The best order of 7 unequal inverse-square repellers in a linear harmonic trap

7 classical particles move on the x axis: 4 of kind A (charge q = 1, trap energy 0.5x²), 2 of kind B (charge q = 2, trap energy 0.5x²) and 1 of kind C (charge q = 4, trap energy 0.5x²). A pair at distance r adds qq′/r². Find the order in the ground state, and enclose its energy E₀.

Bounds, including the cost of other orders, are rounded outwards (lower ones down, upper ones up), and the closest rival's energy down and its slack up. Percentages come from the printed bounds.

Clusters first. Write each trap energy as kx²/2. The k total 7, so Lagrange's identity bounds the trap energy below by Σ_pairs kk′r²/14, and each pair can be minimized alone.
pair | number | energy | best r | minimum
AA | 6 | (1/14)r² + 1/r² | 1.934 | 0.5345
AB | 8 | (1/14)r² + 2/r² | 2.3 | 0.7559
AC | 4 | (1/14)r² + 4/r² | 2.736 | 1.0690
BB | 1 | (1/14)r² + 4/r² | 2.736 | 1.0690
BC | 2 | (1/14)r² + 8/r² | 3.253 | 1.5119
So E₀ ≥ 17.62. The sum of a triple's three such pair energies has the minimum (certified as below) AAA 1.964 (×4), AAB 2.414 (×12), AAC 3.046 (×6), BAB 2.928 (×4), BAC 3.657 (×8), BBC 4.828 (×1). Each pair lies in 5 triples, and dividing the total by 5 gives E₀ ≥ 20.17. The 35 clusters of 4, divided by 10, give 22.46. The 21 clusters of 5, divided by 10, give 24.59.

In a fixed order each pair energy is convex in x′ − x, so it lies above its tangent at trial positions, a constant force 2qq′/r³. The particles then decouple. With G the net force on one from the others, minimizing kx²/2 − Gx gives E ≥ E_trial − Σ (kx − G)²/(2k) for that whole order. Take BBAAAAC at −3.25, −1.82, −0.77, 0.04, 0.84, 1.7, 3.25. For each later particle, a row gives the distance, the pair energy and the force on that particle.
B₁ | 1.43, 1.9561, 2.736 | 2.48, 0.3252, 0.262 | 3.29, 0.1848, 0.112 | 4.09, 0.1196, 0.058 | 4.95, 0.0816, 0.033 | 6.5, 0.1893, 0.058
B₂ | 1.05, 1.8141, 3.455 | 1.86, 0.5781, 0.622 | 2.66, 0.2827, 0.213 | 3.52, 0.1614, 0.092 | 5.07, 0.3112, 0.123
A₃ | 0.81, 1.5242, 3.763 | 1.61, 0.3858, 0.479 | 2.47, 0.1639, 0.133 | 4.02, 0.2475, 0.123
A₄ | 0.8, 1.5625, 3.906 | 1.66, 0.3629, 0.437 | 3.21, 0.3882, 0.242
A₅ | 0.86, 1.3521, 3.144 | 2.41, 0.6887, 0.572
A₆ | 1.55, 1.6649, 2.148
particle | G | kx | slack
B₁ | −3.259 | −3.25 | 4.1×10⁻⁵
B₂ | −1.769 | −1.82 | 0.0013
A₃ | −0.781 | −0.77 | 6.1×10⁻⁵
A₄ | −0.088 | 0.04 | 0.0082
A₅ | 0.94 | 0.84 | 0.0050
A₆ | 1.691 | 1.7 | 4.1×10⁻⁵
C₇ | 3.266 | 3.25 | 0.00013
The rows' pair energies sum to 2.8566 + 3.1475 + 2.3214 + 2.3136 + 2.0408 + 1.6649, and the trap adds 14.3138. The minimum for BBAAAAC is therefore in [28.643, 28.659].

trial for BBAAAAC | lower | upper | gap/E₀
equal spacing 1.1 from −3.3, matched to the equilibrium | −18 | 32 | 174%
equilibrium rounded to 0.1 | 28.17 | 28.70 | 1.8%
equilibrium rounded to 0.01 | 28.643 | 28.659 | 0.056%
equilibrium rounded to 0.001 | 28.65784 | 28.65805 | 0.00073%
Measured from the final upper bound, the cluster bounds leave 39%, 30%, 22% and 14%.

The closest rival, BAAAABC, taken at −3.02, −1.79, −0.94, −0.14, 0.67, 1.71, 3.51, has the unbalanced forces 0.046, −0.044, −0.05, 0.099, −0.119, 0.118, −0.051, so it can't go below its energy less its slack, 28.879 − 0.024 = 28.855. Certifying all 54 orders (up to reflection) at their equilibria, in interval arithmetic, took 0.1 s. The table has the lowest 14 and the highest two.
rank | order | spacings | E, at least
1 | BBAAAAC | 1.43, 1.05, 0.81, 0.81, 0.86, 1.55 | 28.65803
2 | BAAAABC | 1.22, 0.85, 0.80, 0.81, 1.05, 1.79 | 28.878
3 | BABAAAC | 1.22, 1.03, 0.99, 0.81, 0.86, 1.55 | 29.225
4 | BAAABAC | 1.22, 0.85, 0.81, 0.98, 1.04, 1.56 | 29.318
5 | BAABAAC | 1.22, 0.85, 0.98, 0.98, 0.86, 1.55 | 29.438
6 | ABAAABC | 1.14, 1.04, 0.80, 0.80, 1.04, 1.79 | 30.16
7 | ABAABAC | 1.13, 1.04, 0.81, 0.98, 1.04, 1.56 | 30.63
8 | ABBAAAC | 1.13, 1.24, 0.98, 0.80, 0.85, 1.55 | 30.65
9 | BAAAACB | 1.22, 0.85, 0.80, 0.81, 1.29, 1.70 | 30.78
10 | ABABAAC | 1.13, 1.04, 0.98, 0.98, 0.86, 1.55 | 30.78
11 | AABAABC | 0.96, 1.01, 0.98, 0.81, 1.04, 1.78 | 30.86
12 | AAABABC | 0.95, 0.84, 0.97, 0.98, 1.05, 1.78 | 31.17
13 | AAAABBC | 0.96, 0.84, 0.80, 0.97, 1.25, 1.78 | 31.19
14 | AABABAC | 0.95, 1.01, 0.99, 0.99, 1.03, 1.55 | 31.36
53 | AABBCAA | 0.93, 0.99, 1.17, 1.43, 1.20, 0.94 | 37.02
54 | AABCBAA | 0.93, 0.98, 1.41, 1.41, 0.98, 0.93 | 37.55
The first equilibrium's energy is at most 28.65804. So 28.65803 ≤ E₀ ≤ 28.65804, and the ground state is BBAAAAC. Any inequivalent order costs at least 0.21 more, about 0.73% of E₀.